Building the Kantorovich potential of four electrons on 10 sites of a triangular lattice

A finite lattice model has four electrons, at most two per site. Along two unit vectors at 60°, the sites are A (2,0), B (1,1), C (2,1), D (3,1), E (0,2), F (1,2), G (2,2), H (0,3), J (1,3), K (2,3):

    A
   B C D
  E F G
   H J K

The gate-screened pair energy 120(1/r − 1/√(r² + 36)) is rounded to w = 100, 50, 41, 27, 22 at squared distances r² = 1, 3, 4, 7, 9. A pair on one site has w = 200. The mean occupations are ρ = A 0.15, B 0.4, C 0.65, D 0.25, E 0.25, F 0.85, G 0.65, H 0.25, J 0.4, K 0.15. A plan is a mixture of configurations (lists of occupied sites) with these means, and V is the least mean repulsion of any plan. No quantum state with these occupations has less.

The pair energies are
    A   B   C   D   E   F   G   H   J   K
A 200 100 100  50  41  50  41  27  27  22
B     200 100  41 100 100  50  50  41  27
C         200 100  50 100 100  41  50  41
D             200  27  50 100  27  41  50
E                 200 100  41 100  50  27
F                     200 100 100 100  50
G                         200  50 100 100
H                             200 100  41
J                                 200 100
K                                     200

Given any potential u on the sites, call a configuration's repulsion minus its sum of u its net energy. If c is the lowest of the 615 net energies, averaging gives V ≥ c + Σ u_i ρ_i. Start from the Hartree potential Σ_j w_ij ρ_j, rounded: u = A 248, B 346, C 409, D 284, E 296, F 458, G 409, H 296, J 346, K 248. The lowest are CEFG, CFGH, with c = 491 − 409 − 296 − 458 − 409 = −1081, so V ≥ −1081 + 1491.2 = 410.2.

If every lowest configuration has at most k electrons in a set S, but ρ(S) > k, raising u on S by δ gains δ(ρ(S) − k), until a fuller configuration ties. Each step scans many sets for an S with a large gain. It lists the configurations that are lowest, then one that ties with them soonest and its present net energy.
1. S = AK has ρ = 0.3 but gets none from CEFG, CFGH. AFGH has 1 there, at 368 − 248 − 458 − 409 − 296 = −1043, so δ = 38. Now u = (286, 346, 409, 284, 296, 458, 409, 296, 346, 286), c = −1081, V ≥ 421.6.
2. S = BDEHJ has ρ = 1.55 but gets 1 from AFGH, AFGJ, BCFK, CEFG, CEFK, CFGH. BDFJ has 3 there, at 373 − 346 − 284 − 458 − 346 = −1061, so δ = 20/2 = 10. Now u = (286, 356, 409, 294, 306, 458, 409, 306, 356, 286), c = −1091, V ≥ 427.1.
3. S = ACD has ρ = 1.05 but gets 1 from AFGH, AFGJ, BCFK, BDFJ, CEFG, CEFK, CFGH. ACFJ has 2 there, at 427 − 286 − 409 − 458 − 356 = −1082, so δ = 9. Now u = (295, 356, 418, 303, 306, 458, 409, 306, 356, 286), c = −1100, V ≥ 427.55.
4. S = DGK has ρ = 1.05 but gets at most 1 from ACFJ, AFGH, AFGJ, BCFK, BDFJ, CEFG, CEFK, CFGH. AFGK has 2 there, at 363 − 295 − 458 − 409 − 286 = −1085, so δ = 15. Now u = (295, 356, 418, 318, 306, 458, 424, 306, 356, 301), c = −1115, V ≥ 428.3.
5. S = ACD has ρ = 1.05 but gets 1 from AFGH, AFGJ, AFGK, BCFK, BDFG, BDFJ, BDFK, CEFG, CEFK, CFGH. ACFK has 2 there, at 363 − 295 − 418 − 458 − 301 = −1109, so δ = 6. Now u = (301, 356, 424, 324, 306, 458, 424, 306, 356, 301), c = −1121, V ≥ 428.6.
6. S = ABCDEGHJK has ρ = 3.15 but gets 3 from ACFK, ADFJ, AFGH, AFGJ, AFGK, BCFK, BDFG, BDFJ, BDFK, CDFJ, CEFG, CEFK, CFGH. BCGH has 4 there, at 391 − 356 − 424 − 424 − 306 = −1119, so δ = 2. Now u = (303, 358, 426, 326, 308, 458, 426, 308, 358, 303), c = −1127, V ≥ 428.9.

The lowest configurations can now be mixed into ρ, and such a plan attains the bound:
probability | configuration | repulsion | sum of u
0.15 | BCFK | 100 + 100 + 27 + 100 + 41 + 50 = 418 | 1545
0.15 | BDFJ | 41 + 100 + 41 + 50 + 41 + 100 = 373 | 1500
0.15 | CEFG | 50 + 100 + 100 + 100 + 41 + 100 = 491 | 1618
0.15 | CFGH | 100 + 100 + 41 + 100 + 100 + 50 = 491 | 1618
0.1 | AFGH | 50 + 41 + 27 + 100 + 100 + 50 = 368 | 1495
0.1 | CEGJ | 50 + 100 + 50 + 41 + 50 + 100 = 391 | 1518
0.05 | AFGJ | 50 + 41 + 27 + 100 + 100 + 100 = 418 | 1545
0.05 | BCGJ | 100 + 50 + 41 + 100 + 50 + 100 = 441 | 1568
0.05 | BDFG | 41 + 100 + 50 + 50 + 100 + 100 = 441 | 1568
0.05 | CDFJ | 100 + 100 + 50 + 50 + 41 + 100 = 441 | 1568
Hence V = 0.15·418 + 0.15·373 + 0.15·491 + 0.15·491 + 0.1·368 + 0.1·391 + 0.05·418 + 0.05·441 + 0.05·441 + 0.05·441 = 428.9, which is 316.27 below the mean field, ½Σ_ij w_ij ρ_i ρ_j ≈ 745.17. Relative to that 316.27, the gap was 5.9% initially, 2.3% after step 1, 0.43% after step 3 and 0.095% after step 5.

Since c doesn't depend on ρ, the same u is a tangent bound for every other density:
charge moved | tangent bound | exact | an optimal plan
0.15 from F to H | 428.9 − 0.15·150 = 406.4 | 406.4 | 0.2 CEGJ + 0.15 AFGH + 0.15 BDFJ + 0.15 CFGH + 0.1 BCFK + 0.1 BCGH + 0.05 BDFG + 0.05 CDFJ + 0.05 CEFK
0.2 from E to H | 428.9 + 0.2·0 = 428.9 | 428.9 | 0.35 CFGH + 0.2 BDFJ + 0.1 AFGH + 0.1 BCFK + 0.1 BCGJ + 0.05 AFGK + 0.05 CDFJ + 0.05 CEGJ
0.25 from H to E | 428.9 + 0.25·0 = 428.9 | 429.15 | 0.35 CEFG + 0.2 BDFJ + 0.1 BCFK + 0.1 CEGJ + 0.05 ACFK + 0.05 AEFG + 0.05 AFGJ + 0.05 BCGJ + 0.05 BDFG
0.3 from C to G | 428.9 + 0.3·0 = 428.9 | 434.75 | 0.2 CFGH + 0.15 BFGK + 0.15 CEGJ + 0.1 AFGJ + 0.1 BDFG + 0.1 BFGJ + 0.1 DEFG + 0.05 AFGH + 0.05 BDFJ